Raising a lower bound with T1 and T2 operators, a few at a time: 6 electrons in 5 orbitals of methoxyamine with its O–N bond stretched to 2.95 Å

Methoxyamine (CH₅NO, SMILES CON), with its O–N bond stretched from 1.43 to 2.95 Å. Bond lengths in Å: N–H7 1.02. We keep 6 electrons in 5 delocalized RHF/6-31G* orbitals, named by their main parts, and freeze the other 20. Filled in the mean field: 1 = σ(N–H7) + sp(N), 2 = σ(N–H7) − sp(N), 3 = σ(O–N). Empty: 4 = σ*(O–N), 5 = σ*(N–H7).

Let a_p and b_p remove an up and a down electron from orbital p, and E_pq = a_p†a_q + b_p†b_q. Then H = Σ h_pq E_pq + ½ Σ (pq|rs) (E_pq E_rs − δ_qr E_ps) is defined by these rounded integrals, with h_pq = h_qp and (pq|rs) = (qp|rs) = (rs|pq). Any others are set to zero. That can drop small repulsion integrals, apart from their mean field, which we add to h. With that and the rounding, this H is only a model of the active space. Energies are in millihartree.
h11 = −3410, h22 = −2929, h33 = −2056, h44 = −2343, h55 = −2173, h12 = 48, h13 = 30, h14 = 60, h15 = −385, h23 = −70, h24 = −81, h25 = −161, h34 = 630
(11|11) = 753, (11|22) = 582, (11|33) = 333, (11|44) = 436, (11|55) = 650, (22|22) = 661, (22|33) = 338, (22|44) = 438, (22|55) = 519, (33|33) = 441, (33|44) = 438, (33|55) = 296, (44|44) = 484, (44|55) = 381, (55|55) = 659
(12|12) = 95, (13|13) = 30, (14|14) = 49, (15|15) = 132, (23|23) = 21, (24|24) = 30, (25|25) = 72, (34|34) = 232, (35|35) = 8, (45|45) = 17
(11|12) = 35, (11|13) = −14, (11|14) = −8, (11|15) = 100, (11|23) = 25, (11|24) = 16, (11|34) = −193, (22|12) = −59, (22|13) = −13, (22|14) = −11, (22|15) = 85, (22|23) = 31, (22|24) = 21, (22|25) = 71, (22|34) = −185, (33|12) = −18, (33|13) = 9, (33|14) = −9, (33|15) = 48, (33|23) = −11, (33|25) = 27, (33|34) = 70, (44|12) = −27, (44|14) = −17, (44|15) = 84, (44|24) = 8, (44|25) = 45, (44|34) = −20, (55|12) = 70, (55|13) = −11, (55|15) = 20, (55|23) = 20, (55|24) = 15, (55|25) = −27, (55|34) = −161, (55|45) = −8
(12|15) = −36, (12|25) = −31, (12|34) = 10, (13|14) = −37, (13|23) = −13, (13|24) = 13, (13|34) = 12, (13|35) = 11, (13|45) = −16, (14|23) = 14, (14|24) = −20, (14|35) = −14, (14|45) = 21, (15|23) = 8, (15|25) = 62, (15|34) = −53, (23|24) = −19, (23|34) = −28, (24|34) = −15, (25|34) = −26, (35|45) = −11

E₀ is the lowest energy of this finite-basis H for 6 electrons with total spin 0. ⟨H⟩ is linear in the moments γ_pq = ⟨E_pq⟩ and Γ(pq|rs) = ⟨E_pq E_rs⟩ − δ_qr γ_ps, the spin-free one- and two-electron reduced density matrices (RDMs). As H is real, we can take the state to be real, with γ_pq = γ_qp and Γ(pq|rs) = Γ(rs|pq) = Γ(qp|sr). Minimizing ⟨H⟩ over all values of the moments that meet a chosen set of necessary conditions is a semidefinite program, and gives a lower bound (the variational 2-RDM method, or bootstrap).

Our operators are the excitations E_pq, the triplet excitations M_pq = √6 b_p†a_q, the singlet pairs S_pq = b_q a_p + b_p a_q, the triplet pairs T_pq = √6 a_q a_p, the hole pairs S† and T†, and c_p = √2 a_p and c†. The square roots only clear fractions. Averaging a state over all directions of its spin leaves γ and Γ unchanged, so we always do so, for trial states too. Then γ and Γ determine the averages of our operators' products, through ⟨a_p†a_q⟩ = γ_pq/2, ⟨a_p†b_r†b_s a_q⟩ = [2Γ(pq|rs) + Γ(ps|rq)]/6 and ⟨a_p†a_r†a_s a_q⟩ = [Γ(pq|rs) − Γ(ps|rq)]/6, and the same with a and b exchanged.

The N-representability conditions that we impose are:
- Sum rules, two for the number of electrons and one for the total spin: Σ γ_pp = 6, Σ_r Γ(pq|rr) = 5γ_pq and Σ_r Γ(pr|rq) = −γ_pq.
- The square O†O has ⟨O†O⟩ ≥ 0 for every real combination O of the operators in a chosen basis, so that their moment matrix ⟨A†B⟩ is positive semidefinite. It has a block for each type of operator, and the constant 1 counts as type E. Complete blocks give the P (S, T), Q (S†, T†) and G (E, M) conditions.

For a cubic operator O, the three-body terms cancel in the anticommutator {O†, O} = O†O + OO†, which we take as its square. So ⟨{O†, O}⟩ ≥ 0 is one more condition on the same moments (Erdahl). Cubic operators in the basis get blocks of their own, with entries ⟨{A†, B}⟩. The blocks Ec and Ma hold the products E_pq c_r (spin 1/2) and M_pq a_r (spin 3/2), and if complete they give the T2 condition. Sc and Ta hold S_pq c_r (spin 1/2) and T_pq a_r (spin 3/2), and give T1. Not all are independent, as S_pq c_r + S_qr c_p + S_rp c_q = 0.

This H is small enough to diagonalize, so we do that first. To make a trial state, we take the main kets of the exact lowest state, and optimize and round their amplitudes. This trial state, which we don't normalize, gives an upper bound. In its kets, pq creates the singlet pair a_p†b_q† + a_q†b_p†, and pp creates a_p†b_p†.
ψ = 1000|11 22 33⟩ − 678|11 22 44⟩ − 118|11 22 34⟩ + 74|11 24 33⟩ − 63|22 33 55⟩ − 49|11 33 55⟩ + 44|22 44 55⟩ + 39|12 33 55⟩ + 36|11 23 44⟩ + 34|11 44 55⟩ − 30|13 22 45⟩ − 27|12 44 55⟩ + 24|15 22 44⟩ + 20|11 25 44⟩ − 15|15 22 33⟩ − 14|11 25 33⟩ − 14|14 22 33⟩ − 13|22 33 44⟩ − 12|13 22 44⟩ − 9|11 33 44⟩ + 9|22 34 55⟩ − 8|12 33 44⟩ + 7|11 34 55⟩ + 6|11 25 34⟩ − 6|24 33 55⟩ − 5|11 23 45⟩ − 5|12 34 55⟩ + 4|14 33 55⟩ − 3|23 44 55⟩ + 2|12 33 45⟩ + 2|13 44 55⟩ − 2|15 22 34⟩
Its energy is U ≈ −10393.652, and its correlation energy, counted from its first ket, is 179. The orbitals hold 1.98, 1.98, 1.36, 0.64 and 0.02 electrons, each rounded separately. By the gap we mean U minus the lower bound, and by a gain or loss a rise or fall of the lower bound. We also use E₀ to judge our progress and decide when to stop.

We start with every linear and quadratic operator in the basis. The bound is then −10396.68.

At each step we look for single operators or small groups that would rule out the current minimizer, and shortlist them, mainly by cheap estimates that use ψ. We try each candidate by solving again, and keep the one that raises the bound most per operator. Those that we show or work through are picked afterwards: the winner, and a sample that favours large gains and violations. Choices are made before rounding, and ties or very near ties are broken arbitrarily. Gains, losses and computed bounds follow from the rounded gaps, so a very small gain or loss shows as zero. Moments, matrix entries, weights and other diagnostics are each rounded from unrounded values, so they can disagree in the last digits, or show as zero when small. Numbers are computed in floating point unless they are called proved. Proved bounds are rounded outwards, and the windows between them come from the printed numbers, as do percentages. By the minimizer we mean the optimal moments, taken near their analytic centre if they aren't unique.

The dual solution is a certificate: it writes ⟨H⟩ as the bound plus nonnegative terms, such as weighted squares. A term's slack is its value in ψ, so the slacks add up to the gap and show where the bound, or ψ, falls short. In a tight certificate, an operator's square can therefore have a large weight only if the operator nearly annihilates ψ. A certificate's split into squares isn't unique, so squares that we quote in different places can come from different splits. If a square averages to −v at the minimizer, forcing it up to zero should raise the bound by about kv²/2, where k is its stiffness. A new operator often gains more than that, since it allows other squares too. One extra solve gives the stiffness of every square: 1/k = gᵀ(∇²Φ)⁻¹g, where g is the gradient of that average with respect to the independent moments, and Φ = −μ Σ log det is the interior-point solver's barrier, summed over the blocks and scalar inequalities, at the central path's point with μ = gap/200.

Step 1. The gap is 3.03. We try 22 candidates, and show 6.
Terms with most slack, taking at most one from each block: the square of E13 − 0.47 E55 − 0.43 E12 − 0.4 E11 + … with weight 59 has 0.5; the square of M15 − 0.74 M44 + 0.51 M25 − 0.51 M33 + … with weight 69 has 0.42; the square of S13† − 0.36 S14† − 0.14 S12† + 0.13 S22† + … with weight 66 has 0.32.
add | lowest eigenvector of the enlarged matrix | eigenvalue −v | eigenvector's square in ψ | k | kv²/2 | gain
E13c5, E54c5, E55c4 | 0.9 E54c5 + 0.4 E55c4 − 0.09 E13c5 | −0.0057 | 0.0083 | 9300 | 0.15 | 0.14
M33a5, M51a5 | M51a5 + 0.3 M33a5 | −0.0032 | 0.0069 | 11000 | 0.06 | 0.07
M34a5, M51a5, M52a5 | 0.9 M51a5 + 0.5 M52a5 + 0.05 M34a5 | −0.0079 | 0.0049 | 16000 | 0.50 | 0.38
M43a5, M51a5 | M51a5 + 0.07 M43a5 | −0.0056 | 0.0071 | 10000 | 0.16 | 0.15
M43a5, M51a5, M52a5 | 0.9 M51a5 + 0.5 M52a5 + 0.07 M43a5 | −0.0090 | 0.0047 | 14000 | 0.57 | 0.46
S11c5, S12c5 | 0.8 S12c5 + 0.6 S11c5 | −0.0046 | 0.0014 | 16000 | 0.17 | 0.21
We keep M43a5, M51a5 and M52a5. To see why M51a5 and M43a5 go together, note that (M51a5)†|13 22 45⟩ = −(M43a5)†|11 22 44⟩. These kets have amplitudes −30 and −678 in ψ, so they cancel in the adjoint of M51a5 + 0.044 M43a5. Its square averages to 0.0060 in ψ, against 0.010 for M51a5 alone. The new certificate has M43a5 in the square of M51a5 + 0.58 M52a5 + 0.08 M43a5, with weight 68, and its cross terms with M43a5 supply −20 of the coefficient −32 of Γ(13|45) in ⟨H⟩.

Step 2. The gap is 2.570. We try 48 candidates, and show 5.
Gains from some candidates: M11a2 → 0.086; M21a5 → 0.033; M34a5 → 0.062; M44a5 → 0.009; M51a2 → 0.030.
A larger group can help where its members can't. So when progress is slow, we may also add many of a block's operators at once, and repeatedly drop those that the certificate needs least. Of the groups along the way that are small enough for one step (never over 14) and keep over 15% of the gain that the pruning starts with, we take the one that gains most per operator. Blocks that are hardly violated or lack fewer than four operators are left out. A dash means that the operators added gain too little to be worth pruning, or that pruning left no such group. In block Ec the pruning starts from only 64 of the missing operators.
block | lowest eigenvalue if complete | missing operators | gain from all | group left by pruning | its gain | per operator
Ec | −0.023 | 125 | 2.510 | – | – | –
Ma | −0.024 | 47 | 1.889 | M11a4, M13a5, M31a5, M32a5, M33a4, M43a4, M51a3 | 0.556 | 0.079
Sc | −0.023 | 50 | 1.760 | S11c2, S22c1, S55c1, S55c2 | 0.536 | 0.134
We keep S11c2, S22c1, S55c1 and S55c2.

Step 3. The gap is 2.034. We try 52 candidates, and show 10.
Slack in each block or other part of the certificate, leaving out any that rounds to zero: E 0.63, M 0.19, S 0.08, S† 0.49, T† 0.07, Ma 0.46, Sc 0.11.
Terms with most slack: the square of M51a5 + 0.61 M52a5 + 0.07 M43a5 with weight 93 has 0.5; the square of E15 + 0.76 E33 + 0.73 E34 − 0.87 + … with weight 77 has 0.28.
(a) The minimizer has γ25 = −0.041 (−0.035 in ψ; coefficient −322 in ⟨H⟩, counting every term with this moment) and γ55 = 0.0254 (0.0233 in ψ). For A = S25c1, B = S55c1 and C = S55c2,
⟨{A†, A}⟩ = 4 − 2γ11 − 2γ22 − 2γ55 + Γ(11|22) + Γ(11|55) + 2Γ(22|55) + 2Γ(25|52) = 0.0097
⟨{A†, B}⟩ = −4γ25 + 2Γ(11|25) + 4Γ(25|55) = 0.0167, ⟨{B†, B}⟩ = 8 − 4γ11 − 8γ55 + 4Γ(11|55) + 4Γ(55|55) = 0.0345
⟨{A†, C}⟩ = 2γ15 + 2Γ(12|25) − 2Γ(15|55) = −0.0106, ⟨{B†, C}⟩ = −4γ12 + 4Γ(12|55) = −0.0434, ⟨{C†, C}⟩ = 8 − 4γ22 − 8γ55 + 4Γ(22|55) + 4Γ(55|55) = 0.084
So O = A − 0.8B − 0.3C has ⟨{O†, O}⟩ = −0.0019, against 0.0075 in ψ.
Adding S25c1 would give the enlarged matrix the lowest eigenvalue −0.0026, whose eigenvector's square has stiffness 8500, which suggests a gain of 0.029. It gains 0.055.
(b) The minimizer has γ25 = −0.041 (−0.035 in ψ; coefficient −322 in ⟨H⟩) and Γ(55|55) = 0.0210 (0.0190 in ψ). For A = M51a5, B = M21a5, C = M52a5 and D = M43a5,
⟨{A†, A}⟩ = 3γ55 − Γ(11|55) − 2Γ(15|51) − 3Γ(55|55) = 0.0113
⟨{A†, B}⟩ = 3γ25 − 2Γ(11|25) − Γ(12|51) − 3Γ(25|55) = −0.0099, ⟨{B†, B}⟩ = 3γ22 − 2Γ(11|22) + Γ(11|55) − Γ(12|21) − Γ(15|51) − 2Γ(22|55) − Γ(25|52) = 0.024
⟨{A†, C}⟩ = −Γ(12|55) − 2Γ(15|52) = −0.0048, ⟨{B†, C}⟩ = −3Γ(12|52) = 0.0075, ⟨{C†, C}⟩ = 3γ55 − Γ(22|55) − 2Γ(25|52) − 3Γ(55|55) = 0.009
⟨{A†, D}⟩ = −2Γ(13|45) − Γ(15|43) = −0.1207, ⟨{B†, D}⟩ = −Γ(12|43) − 2Γ(13|42) = −0.004, ⟨{C†, D}⟩ = −2Γ(23|45) − Γ(25|43) = −0.010, ⟨{D†, D}⟩ = 3γ44 − 2Γ(33|44) + Γ(33|55) − Γ(34|43) − Γ(35|53) − 2Γ(44|55) − Γ(45|54) = 1.83
So O = A + 0.3B + 0.3C + 0.07D has ⟨{O†, O}⟩ = −0.0017, against 0.0047 in ψ.
Adding M21a5 would give eigenvalue −0.0014 and stiffness 30000, so we expect 0.029. It gains 0.080.
Gains from other candidates: M34a5 and M53a5 → 0.038; M54a5 → 0.004; S12c5 → 0.023; S13c5 → 0.006; S33c5, S44c1 and S45c3 → 0.078; S35c4, S44c1 and S45c3 → 0.070; S55c3 → 0.009; S55c4 → 0.011.
We keep M21a5, which takes two electrons from σ(N–H7) + sp(N) and σ*(N–H7) and puts one into σ(N–H7) − sp(N). Since M21a5 puts an electron into the nearly full σ(N–H7) − sp(N), and its adjoint puts an electron into the nearly full σ(N–H7) + sp(N), both nearly annihilate ψ, and its square averages to only 0.020 there. The new certificate has M21a5 in the square of M51a5 + 0.48 M52a5 + 0.13 M21a5 + 0.07 M43a5, with weight 106, and its cross terms with M21a5 supply −28 of the coefficient −72 of Γ(12|51) in ⟨H⟩.

Step 4. The gap is 1.954. We try 51 candidates, and show 9.
The off-diagonal moments that lower the minimizer's energy most, relative to ψ, are Γ(14|14) = −0.044 (−0.017 in ψ; coefficient 49 in ⟨H⟩), Γ(25|44) = −0.048 (−0.034 in ψ; coefficient 90 in ⟨H⟩), Γ(34|43) = 0.003 (0.007 in ψ; coefficient 232 in ⟨H⟩) and Γ(25|34) = 0.037 (0.017 in ψ; coefficient −52 in ⟨H⟩).
The minimizer has Γ(55|55) = 0.0207 (0.0190 in ψ) and Γ(13|45) = 0.072 (0.054 in ψ; coefficient −32 in ⟨H⟩). For A = M51a5, B = M52a5, C = M11a2 and D = M43a5,
⟨{A†, A}⟩ = 3γ55 − Γ(11|55) − 2Γ(15|51) − 3Γ(55|55) = 0.01128
⟨{A†, B}⟩ = −Γ(12|55) − 2Γ(15|52) = −0.00466, ⟨{B†, B}⟩ = 3γ55 − Γ(22|55) − 2Γ(25|52) − 3Γ(55|55) = 0.0095
⟨{A†, C}⟩ = −Γ(12|55) − 2Γ(15|52) = −0.00466, ⟨{B†, C}⟩ = Γ(11|55) + 2Γ(15|51) = 0.0020, ⟨{C†, C}⟩ = 3γ11 − 3Γ(11|11) − Γ(11|22) − 2Γ(12|21) = 0.0112
⟨{A†, D}⟩ = −2Γ(13|45) − Γ(15|43) = −0.1185, ⟨{B†, D}⟩ = −2Γ(23|45) − Γ(25|43) = −0.0140, ⟨{C†, D}⟩ = 0, ⟨{D†, D}⟩ = 3γ44 − 2Γ(33|44) + Γ(33|55) − Γ(34|43) − Γ(35|53) − 2Γ(44|55) − Γ(45|54) = 1.83
So O = A + 0.5B + 0.3C + 0.07D has ⟨{O†, O}⟩ = −0.00080, against 0.0047 in ψ.
Adding M11a2 would give eigenvalue −0.00060 and stiffness 130000, so we expect 0.023. It gains 0.050.
Other candidates:
add | eigenvector | −v | in ψ | k | kv²/2 | gain
M34a5, M44a5 | 0.8 M51a5 + 0.3 M52a5 + 0.3 M43a5 − 0.2 M44a5 + … | −0.0025 | 0.0024 | 20000 | 0.063 | 0.142
M41a5 | 0.9 M51a5 + 0.3 M52a5 + 0.2 M41a5 + 0.2 M21a5 + … | −0.00056 | 0.0040 | 19000 | 0.003 | 0.007
S33c1 | S55c1 + 0.2 S55c2 + 0.04 S22c1 − 0.015 S33c1 + … | −0.0011 | 0.0023 | 14000 | 0.008 | 0.021
S33c5, S44c1, S45c3 | 0.8 S55c1 − 0.6 S45c3 + 0.1 S55c2 + 0.06 S33c5 + … | −0.0060 | 0.0027 | 2800 | 0.050 | 0.062
S35c4 | S55c1 + 0.2 S55c2 + 0.1 S35c4 + 0.04 S22c1 + … | −0.00036 | 0.0012 | 110000 | 0.007 | 0.014
S44c1 | S55c1 + 0.2 S55c2 + 0.04 S22c1 + 0.022 S44c1 + … | −0.0011 | 0.0024 | 15000 | 0.009 | 0.022
S44c1, S44c5, S45c3 | 0.8 S55c1 − 0.6 S45c3 + 0.1 S55c2 + 0.05 S44c1 + … | −0.0055 | 0.0028 | 2900 | 0.044 | 0.061
S44c1, S45c3 | S55c1 − 0.2 S45c3 + 0.2 S55c2 + 0.04 S22c1 + … | −0.0025 | 0.0034 | 6300 | 0.020 | 0.045
We keep M34a5 and M44a5.

Step 5. The gap is 1.812. We try 70 candidates, and show 11.
(a) The minimizer has γ44 = 0.6418 (0.6450 in ψ) and Γ(44|55) = 0.0204 (0.0177 in ψ). For A = M41a5, B = M42a5 and C = M54a5,
⟨{A†, A}⟩ = 3γ44 − 2Γ(11|44) + Γ(11|55) − Γ(14|41) − Γ(15|51) − 2Γ(44|55) − Γ(45|54) = 0.020
⟨{A†, B}⟩ = −2Γ(12|44) + Γ(12|55) − Γ(14|42) − Γ(15|52) = −0.0227, ⟨{B†, B}⟩ = 3γ44 − 2Γ(22|44) + Γ(22|55) − Γ(24|42) − Γ(25|52) − 2Γ(44|55) − Γ(45|54) = 0.026
⟨{A†, C}⟩ = −3Γ(14|54) = 0.0054, ⟨{B†, C}⟩ = −3Γ(24|54) = 0.0045, ⟨{C†, C}⟩ = 3γ55 − Γ(44|55) − 2Γ(45|54) − 3Γ(55|55) = 0.007
So O = A + 0.9B − 0.8C has ⟨{O†, O}⟩ = −0.010, against 0.0084 in ψ.
Adding M41a5, M42a5 and M54a5 would give eigenvalue −0.0059 and stiffness 730, so we expect 0.013. They gain 0.018, and separately they gain 0.001, 0.000 and 0.001.
(b) The minimizer has Γ(55|55) = 0.0207 (0.0190 in ψ) and Γ(13|45) = 0.069 (0.054 in ψ; coefficient −32 in ⟨H⟩). For A = M51a5, B = M52a5, C = M11a2 and D = M43a5,
⟨{A†, A}⟩ = 3γ55 − Γ(11|55) − 2Γ(15|51) − 3Γ(55|55) = 0.01097
⟨{A†, B}⟩ = −Γ(12|55) − 2Γ(15|52) = −0.00475, ⟨{B†, B}⟩ = 3γ55 − Γ(22|55) − 2Γ(25|52) − 3Γ(55|55) = 0.00982
⟨{A†, C}⟩ = −Γ(12|55) − 2Γ(15|52) = −0.00475, ⟨{B†, C}⟩ = Γ(11|55) + 2Γ(15|51) = 0.00223, ⟨{C†, C}⟩ = 3γ11 − 3Γ(11|11) − Γ(11|22) − 2Γ(12|21) = 0.0114
⟨{A†, D}⟩ = −2Γ(13|45) − Γ(15|43) = −0.1137, ⟨{B†, D}⟩ = −2Γ(23|45) − Γ(25|43) = −0.0122, ⟨{C†, D}⟩ = 0, ⟨{D†, D}⟩ = 3γ44 − 2Γ(33|44) + Γ(33|55) − Γ(34|43) − Γ(35|53) − 2Γ(44|55) − Γ(45|54) = 1.849
So O = A + 0.5B + 0.3C + 0.06D has ⟨{O†, O}⟩ = −0.00020, against 0.0042 in ψ.
Adding M11a2 would give eigenvalue −0.00057 and stiffness 160000, so we expect 0.026. It gains 0.051.
Gains from other candidates: M11a5 → 0.007; M13a4 → 0.011; M31a5 → 0.002; M32a3 and M32a4 → 0.087; M32a5 and M53a5 → 0.009; S15c4 → 0.002; S25c1 → 0.002; S33c5, S44c1 and S45c3 → 0.055; S55c3 → 0.009.
We keep M11a2, which takes two electrons from σ(N–H7) + sp(N) and σ(N–H7) − sp(N) and puts one into σ(N–H7) + sp(N). The new certificate has M11a2 in the square of M51a5 + 0.37 M52a5 + 0.17 M11a2 + 0.16 M43a5 + …, with weight 114, and its cross terms with M11a2 supply 28 of the coefficient 132 of Γ(15|51) in ⟨H⟩.

Step 6. The gap is 1.761. We try 70 candidates, and show 6.
Gains from some candidates: M12a5 and M41a5 → 0.014; M32a4 and M42a4 → 0.036; M53a4 → 0.020; S33c1, S33c5 and S45c3 → 0.044; S33c5, S44c1 and S45c3 → 0.046; S44c1 → 0.019.
We again add many operators at once and prune them. In block Ec the pruning starts from only 64 of the missing operators.
block | lowest eigenvalue if complete | missing operators | gain from all | group left by pruning | its gain | per operator
Ec | −0.018 | 125 | 1.701 | – | – | –
Ma | −0.019 | 43 | 1.207 | M12a3, M13a5, M21a3, M31a4, M31a5, M32a4, M32a5, M33a4, M41a5, M42a4, M42a5, M43a4, M51a3, M53a5 | 0.386 | 0.028
Sc | −0.021 | 46 | 0.951 | S11c3, S11c5, S12c5, S33c4, S33c5, S34c1, S44c1, S44c3, S45c3 | 0.215 | 0.024
We keep M12a3, M13a5, M21a3, M31a4, M31a5, M32a4, M32a5, M33a4, M41a5, M42a4, M42a5, M43a4, M51a3 and M53a5.

Step 7. The gap is 1.375. We try 51 candidates, and show 10.
Slack by part: E 0.31, M 0.11, S 0.01, S† 0.38, T† 0.05, Ma 0.43, Sc 0.09.
Terms with most slack: the square of M51a5 − 0.51 M42a4 + 0.26 M11a2 + 0.21 M43a5 + … with weight 68 has 0.21; the square of S34† − 0.78 S33† − 0.67 S44† − 0.49 S11† + … with weight 36 has 0.15.
Off the diagonal, the energy is lowered most by Γ(25|44) = −0.047 (−0.034 in ψ; coefficient 90 in ⟨H⟩), Γ(15|34) = 0.038 (0.028 in ψ; coefficient −106 in ⟨H⟩), Γ(15|15) = −0.134 (−0.126 in ψ; coefficient 132 in ⟨H⟩) and Γ(34|43) = 0.003 (0.007 in ψ; coefficient 232 in ⟨H⟩).
add | eigenvector | −v | in ψ | k | kv²/2 | gain
M11a4 | 0.6 M33a4 − 0.5 M11a4 + 0.4 M53a5 − 0.3 M43a4 + … | −0.0035 | 0.0041 | 15000 | 0.092 | 0.134
M12a4 | 0.5 M42a4 + 0.4 M52a5 + 0.4 M21a3 + 0.08 M12a4 + … | −0.00016 | 0.0014 | 53000 | 0.001 | 0.003
M12a5 | 0.5 M33a4 + 0.4 M53a5 − 0.4 M41a5 − 0.3 M12a5 + … | −0.0015 | 0.0026 | 18000 | 0.020 | 0.039
M14a5, M51a4 | 0.7 M53a5 − 0.6 M43a4 + 0.2 M33a4 + 0.2 M43a5 + … | −0.0063 | 0.0021 | 3300 | 0.065 | 0.158
M51a4 | 0.5 M53a5 + 0.4 M41a5 + 0.4 M33a4 − 0.05 M51a4 + … | −0.0026 | 0.0035 | 9900 | 0.033 | 0.096
S15c3 | S55c1 + 0.2 S55c2 + 0.1 S15c3 + 0.04 S22c1 + … | −0.00020 | 0.0012 | 170000 | 0.003 | 0.008
S23c1 | S55c1 + 0.2 S55c2 + 0.04 S22c1 − 0.008 S23c1 + … | −0.00017 | 0.0014 | 110000 | 0.002 | 0.005
S24c1 | S55c1 + 0.2 S55c2 + 0.04 S22c1 + 0.015 S24c1 + … | −0.00029 | 0.0015 | 55000 | 0.002 | 0.007
S33c1 | S55c1 + 0.2 S55c2 + 0.04 S22c1 − 0.006 S33c1 + … | −0.00020 | 0.0014 | 150000 | 0.003 | 0.008
S34c5, S35c4, S44c1 | 0.8 S55c1 + 0.5 S35c4 + 0.2 S34c5 + 0.1 S55c2 + … | −0.0023 | 0.0011 | 27000 | 0.071 | 0.110
We keep M11a4, which takes two electrons from σ(N–H7) + sp(N) and σ*(O–N) and puts one into σ(N–H7) + sp(N).

Step 8. The gap is 1.241. We try 51 candidates, and show 6.
Gains from some candidates: M12a5 → 0.041; M14a5 and M51a4 → 0.083; M21a2 → 0.034; S33c5, S44c1 and S45c3 → 0.086; S44c1 → 0.006; S55c3 → 0.014.
We again add many operators at once and prune them. In block Ec the pruning starts from only 64 of the missing operators.
block | lowest eigenvalue if complete | missing operators | gain from all | group left by pruning | its gain | per operator
Ec | −0.011 | 125 | 1.181 | – | – | –
Ma | −0.0087 | 28 | 0.687 | M11a5, M12a4, M12a5, M21a4, M23a4, M23a5, M41a2, M51a2, M51a4, M52a4, M54a5 | 0.467 | 0.042
Sc | −0.010 | 46 | 0.510 | S11c5, S12c5, S33c1, S34c1 | 0.092 | 0.023
We keep M11a5, M12a4, M12a5, M21a4, M23a4, M23a5, M41a2, M51a2, M51a4, M52a4 and M54a5.

Step 9. The gap is 0.774. We try 50 candidates, and show 7.
Terms with most slack: the square of S33† − 0.91 S34† + 0.8 S44† + 0.48 S15† + … with weight 36 has 0.15; the square of M53a5 + 0.73 M33a4 − 0.61 M43a4 + 0.47 M42a4 + … with weight 38 has 0.10; the square of E15 + 0.52 E25 − 0.25 E34 + 0.37 + … with weight 225 has 0.08.
add | eigenvector | −v | in ψ | k | kv²/2 | gain
M22a3 | 0.5 M33a4 + 0.5 M12a3 − 0.3 M22a3 + 0.3 M21a3 + … | −0.00066 | 0.0015 | 26000 | 0.006 | 0.015
M24a5 | 0.6 M44a5 − 0.4 M54a5 − 0.4 M53a5 − 0.06 M24a5 + … | −0.0017 | 0.00045 | 8800 | 0.013 | 0.023
M24a5, M33a5 | 0.6 M44a5 − 0.4 M33a5 + 0.3 M43a5 − 0.3 M53a5 + … | −0.0026 | 0.00074 | 3500 | 0.012 | 0.036
M42a3 | 0.4 M53a5 + 0.4 M11a5 + 0.3 M21a5 − 0.2 M42a3 + … | −0.00051 | 0.00087 | 110000 | 0.014 | 0.023
M52a3 | 0.7 M53a5 − 0.4 M21a4 − 0.3 M12a4 − 0.017 M52a3 + … | −0.00059 | 0.00035 | 120000 | 0.021 | 0.033
S11c5, S12c5 | 0.7 S55c1 + 0.5 S12c5 + 0.4 S11c5 + 0.2 S55c2 + … | −0.0013 | 0.00085 | 47000 | 0.040 | 0.051
S15c2 | S55c1 + 0.2 S55c2 + 0.2 S15c2 + 0.04 S22c1 + … | −0.00020 | 0.0011 | 200000 | 0.004 | 0.009
We keep M52a3, which takes two electrons from σ(N–H7) − sp(N) and σ(O–N) and puts one into σ*(N–H7).

Step 10. The gap is 0.741. We try 50 candidates, and show 6.
Slack by part: E 0.15, M 0.02, S 0.02, S† 0.21, Ma 0.27, Sc 0.07.
Gains from some candidates: M24a5 → 0.023; M24a5 and M33a5 → 0.037; M33a5 → 0.004; M42a3 → 0.022; S11c5 and S12c5 → 0.045; S11c5, S12c5 and S45c3 → 0.056.
We again add many operators at once and prune them. In block Ec the pruning starts from only 64 of the missing operators.
block | lowest eigenvalue if complete | missing operators | gain from all | group left by pruning | its gain | per operator
Ec | −0.0048 | 125 | 0.681 | – | – | –
Ma | −0.0036 | 16 | 0.187 | M14a5, M24a5 | 0.051 | 0.026
Sc | −0.0030 | 46 | 0.212 | S11c5, S12c5 | 0.045 | 0.023
We keep M14a5 and M24a5.

At step 3 we also tried adding many operators at once and pruning them, but got no better small group. With 40 operators added, the bound is −10394.342 and the gap is 0.690. We stop here to keep the program small.

To judge what completing one block would gain, we can add up kv²/2 over the negative eigenvectors that it would have at the last minimizer:
block | lowest eigenvalue | Σ kv²/2 | gain
Ec | −0.0047 | 0.77 | 0.631
Ma | −0.0020 | 0.083 | 0.136
Sc | −0.0023 | 0.11 | 0.192
Ta | 0 | 0 | 0.000
Completing every cubic block would leave a gap of 0.058.

To see which of the first 9 choices still matter, we take each out of the final basis in turn:
operators | gain when added | loss if removed now
M43a5, M51a5, M52a5 | 0.46 | 0.124
S11c2, S22c1, S55c1, S55c2 | 0.536 | 0.185
M21a5 | 0.080 | 0.012
M34a5, M44a5 | 0.142 | 0.045
M11a2 | 0.051 | 0.008
M12a3, M13a5, M21a3, M31a4, M31a5, M32a4, M32a5, M33a4, M41a5, M42a4, M42a5, M43a4, M51a3, M53a5 | 0.386 | 0.901
M11a4 | 0.134 | 0.061
M11a5, M12a4, M12a5, M21a4, M23a4, M23a5, M41a2, M51a2, M51a4, M52a4, M54a5 | 0.467 | 0.490
M52a3 | 0.033 | 0.025

A cheaper search takes the candidate with the highest score per operator at each step, without trying the others. Let −v be the lowest eigenvalue that the candidate's block would have at the minimizer, and s the average in ψ of that eigenvector's square. To offset the factors √6, we divide the violations in blocks Ma and Ta by 1.5 before comparing them. From the same start, each score picks up to 25 operators, and stops sooner if it finds no candidate that fits. These are its picks, and the gap after each:
By the violation v: S35c4, S44c1 and S45c3 → 2.934; S33c5 and S44c5 → 2.829; S25c3 → 2.780; S33c1 and S34c1 → 2.595; S11c5, S15c2 and S22c5 → 2.332; S24c1 → 2.223; S12c5 → 2.198; S23c4 → 2.144; S55c1 and S55c2 → 2.033; S22c1 → 1.794; S11c2 → 1.646; S45c1 → 1.633; S14c5, S45c2 and S55c3 → 1.552; S11c3 → 1.452; S15c3 → 1.365; S44c3 → 1.314.
By the relative violation v/(v + s): S11c5 and S12c5 → 2.823; S25c1 → 2.708; S11c2 → 2.683; S25c4 → 2.668; S22c5 → 2.629; M13a5, M33a4 and M43a4 → 2.487; M53a5 → 2.439; M51a3 → 2.261; M54a5 → 2.125; M22a4 → 1.925; M23a5 → 1.855; M52a3 → 1.829; M14a5 → 1.761; M31a5 → 1.717; M12a4 and M21a4 → 1.595; M41a3 → 1.573; M42a3 → 1.525; M51a4 → 1.465; M21a2 → 1.368; M41a2 → 1.350; M23a4 → 1.345.
By their product v²/(v + s): S11c5 and S12c5 → 2.823; S15c2 → 2.708; S13c5, S14c5, S23c5 and S24c5 → 2.586; S55c4 → 2.433; S11c4 and S45c1 → 2.104; S33c4 and S44c2 → 2.047; S12c4 → 1.948; S22c5 → 1.891; S45c2 → 1.818; S33c5, S34c5 and S44c5 → 1.792; S34c1 → 1.777; S23c4 and S44c3 → 1.749; S22c1, S55c1 and S55c2 → 1.425; S11c3 → 1.380.
By the estimate kv²/2, capped at gap × v/(v + s): M43a5, M51a5 and M52a5 → 2.570; M11a2 → 2.484; M11a5, M12a5, M13a4 and M31a4 → 2.358; M23a4 → 2.308; M34a5 and M44a5 → 2.162; M23a5 → 2.109; M51a2 → 2.079; M21a5 → 1.983; S11c5 and S12c5 → 1.890; S25c1 → 1.740; M33a5 → 1.656; S11c2 → 1.629; M31a3, M32a3, M41a3 and M41a4 → 1.536; M14a5 → 1.493; M32a4 → 1.459.
The search above, which also added many operators at once and pruned them, left 1.375 after 25 operators.

The sum-of-squares certificate for the conditions that we chose, rounded to rational numbers and verified in exact arithmetic, proves E₀ ≥ −10394.343. These are some of its main squares:
weight | operator | slack
70 | S33† + 0.67 S44† + 0.28 S15† − 0.1 S24† + … | 0.11
83 | M53a5 − 0.37 M21a4 − 0.34 M12a4 − 0.21 M21a3 + … | 0.05
69 | S55c1 + 0.22 S55c2 + 0.04 S22c1 + … | 0.07
60 | M54a5 − 0.77 M42a4 − 0.65 M52a5 + 0.32 M12a4 + … | 0.07
25 | M11a5 − 0.59 M23a4 + 0.57 M52a5 + 0.55 M42a4 + … | 0.06
15 | M42a4 + 0.75 M52a5 + 0.42 M12a4 + 0.38 M21a4 + … | 0.02
Note that S33†|11 22 44⟩ = S44†|11 22 33⟩. These kets have amplitudes −678 and 1000 in ψ, so they cancel in S33† + 0.68 S44†. Its square averages to 0.002 in ψ, against 1.2 for S33† alone.
Note that S55c1|11 33 55⟩ = S22c1|11 22 33⟩. These kets have amplitudes −49 and 1000 in ψ, so they cancel in S55c1 + 0.049 S22c1. Its square averages to 0.015 in ψ, against 0.034 for S55c1 alone.
Since M12a4 puts an electron into the nearly full σ(N–H7) + sp(N), and its adjoint puts an electron into the nearly full σ(N–H7) − sp(N), both nearly annihilate ψ, and its square averages to only 0.025 there.

With the trial state, we have proved −10394.343 ≤ E₀ ≤ −10393.651, a window of 0.692, or 0.39% of ψ's correlation energy. Our earlier diagonalization gave E₀ ≈ −10393.693, so the lower bound is off by 0.650 and the upper by 0.042.